A spin glass with unequal bonds on the triangular lattice, repeating every 16 sites

The infinite triangular lattice consists of the integer points (x, y), with metric R² = x² + xy + y². Spins σ = ±1 have H = −Σ J σσ′, with bonds on the pairs at R² = 1. The couplings have periods (4,0) and (0,4). Counting x from 0 along each row, the rows y = 0 to 3 of a cell are abcd, efgh, ijkl, mnop. Two letters name a bond, which may cross into the next cell. Unless listed, J = 1.

Sample 1: J = −1 on ah, dh, dp, el, fg, fj, ij, il, lp; J = −2 on eh; J = 2 on am, gj, hk, kn; J = −3 on bc, cf, ip, mp; J = 3 on ad, ae, bf, dg, no.
Sample 2: J = −1 on be, co, ef, fg, gh, il, im, jn, ko, mp; J = −2 on ad, bf, bo, ij, op; J = 2 on bc, cd, fi, fj, gk, jm, kn; J = −3 on ab, an, ei; J = 3 on ae, am, gj, jk, lo.
Sample 3: J = −1 on gk, ip, kl, ko, no; J = 2 on ae, an, bo, cd, ef, gh, lp, mp; J = −3 on bn, cf; J = 3 on be, dg, dm, dp, fg, hl, jk, kn.
Sample 4: J = −1 on ab, am, ij, il, mp; J = −2 on ei, fj, gj, hl; J = 2 on bc, cf, co, dg, dm, jk, jn, lp; J = −3 on ef, ko, lo, op; J = 3 on ae, cp, dp, el, fi, gh, hk, ip, jm, kl, kn.

Bound each sample's ground-state energy per cell, E₀, over all configurations of the infinite lattice.

Per cell, E = −S + 2W, where S is the sum of the strengths |J|, and W is that sum over the broken (positive) terms. A loop with a negative product of J is frustrated: it must break a bond. If such loops are weighted so that those through each term add to at most its strength, their total weight is at most W. Those tried here repeat no letter, and loops must close in the infinite lattice.

Sample 1 has S = 71. Its shortest candidates have 3 terms (bco, cdp, dgh, ijm, ilp, lop), and the best weights give W ≥ 5. Breaking bo, cd, dh, ij, lp in every cell would pay for these, but gives adgh no break. Allowing up to 4, 5 terms (22, 58 candidates) gives 13/2, 8.
The certificate puts weight 1 on bco, cdp, ilp, fimj, adgkh, adghe, dgjkh, ijnmp. So E₀ ≥ −71 + 2·8 = −55.
Setting σ = +1 only on c, d, g, j, and reversing all spins with each step of (4,0), breaks co, cp, gh, gk, jk, jm, jn, lp, so W = 8 and E₀ = −55. The shortest loops proved 63% of W.

Sample 2 has S = 76. Its shortest candidates have 3 terms (adh, adm, amn, bcf, bef, bno, cfg, dgh, dmp, fgj, fij, ghk, ilp, jkn, jmn, klo, kno, lop), and the best weights give W ≥ 12. Breaking ah, be, bn, cf, dm, fj, gh, jn, ko, lp, mn in every cell would pay for these, but gives abfe no break. Allowing up to 4, 5, 6 terms (40, 86, 210 candidates) gives 25/2, 14, 15.
The certificate puts weight 1 on amn, adh, bno, bcf, dmp, fij, fgj, ghk, ilp, jkn, abfe, amjkn, abokjm, adgkle, bcgjie. So E₀ ≥ −76 + 2·15 = −46.
Setting σ = −1 only on a, e, h, l, m, o breaks bf, dh, dm, fg, hk, ij, jm, jn, kl, lp, mn, no, so W = 15 and E₀ = −46. The shortest loops proved 80% of W. A ground state can break terms with spare strength only at zero density, and here these are ab, ae, an, cd, co, cp, eh, ei, fi, gj, hl, im, lo, op.

Sample 3 has S = 76. Its shortest candidates have 3 terms (abn, bcf, cfg, ghk, gjk, hkl, ilp, imp), and the best weights give W ≥ 6. Breaking ab, bc, cg, gk, ip, kl in every cell would pay for these, but gives aebn no break. Allowing up to 4, 5, 6 terms (24, 64, 176 candidates) gives 9, 21/2, 11.
The certificate puts weight 1 on bcf, cfg, gjk, imp, aebn, cdgf, hkol, aebon, abnjm, behdmn, fghlkj. So E₀ ≥ −76 + 2·11 = −54.
Setting σ = +1 on the whole cell breaks bn, cf, gk, ip, kl, ko, no, so W = 11 and E₀ = −54. The shortest loops proved 55% of W. Strength is spare on ad, ah, bo, cd, co, cp, dg, dm, dp, ef, ei, el, fi, gh, hl, ij, il, jk, kn, lp, mp, op.

Sample 4 has S = 90. Its shortest candidates have 3 terms (abe, abn, adm, amn, bef, cop, dmp, ehl, gjk, hkl, ijm, ilp, imp, kno), and the best weights give W ≥ 12. Breaking am, be, bn, co, gk, hl, il, im, mp, no in every cell would pay for these, but gives bcpo no break. Allowing up to 4, 5 terms (38, 90 candidates) gives 31/2, 17.
The certificate puts weight 2 on cop, ghknj; 1 on abn, adm, bef, dmp, ehl, ijm, ilp, kno, aelh, bcpo, eipl, cfjkg, fghkj. So E₀ ≥ −90 + 2·17 = −56.
Setting σ = −1 only on b, c, d, f, g, h, i, o, and reversing all spins with each step of (4,0) or (0,4), breaks an, be, bo, co, dm, el, gk, hk, il, im, no, so W = 17 and E₀ = −56. The shortest loops proved 71% of W. Strength is spare on ae, bc, cd, cf, dg, dh, dp, ef, ei, fi, ip, jm, kl, ko, lo, mn.

All this took 0.3 s, with the cell's loops already listed.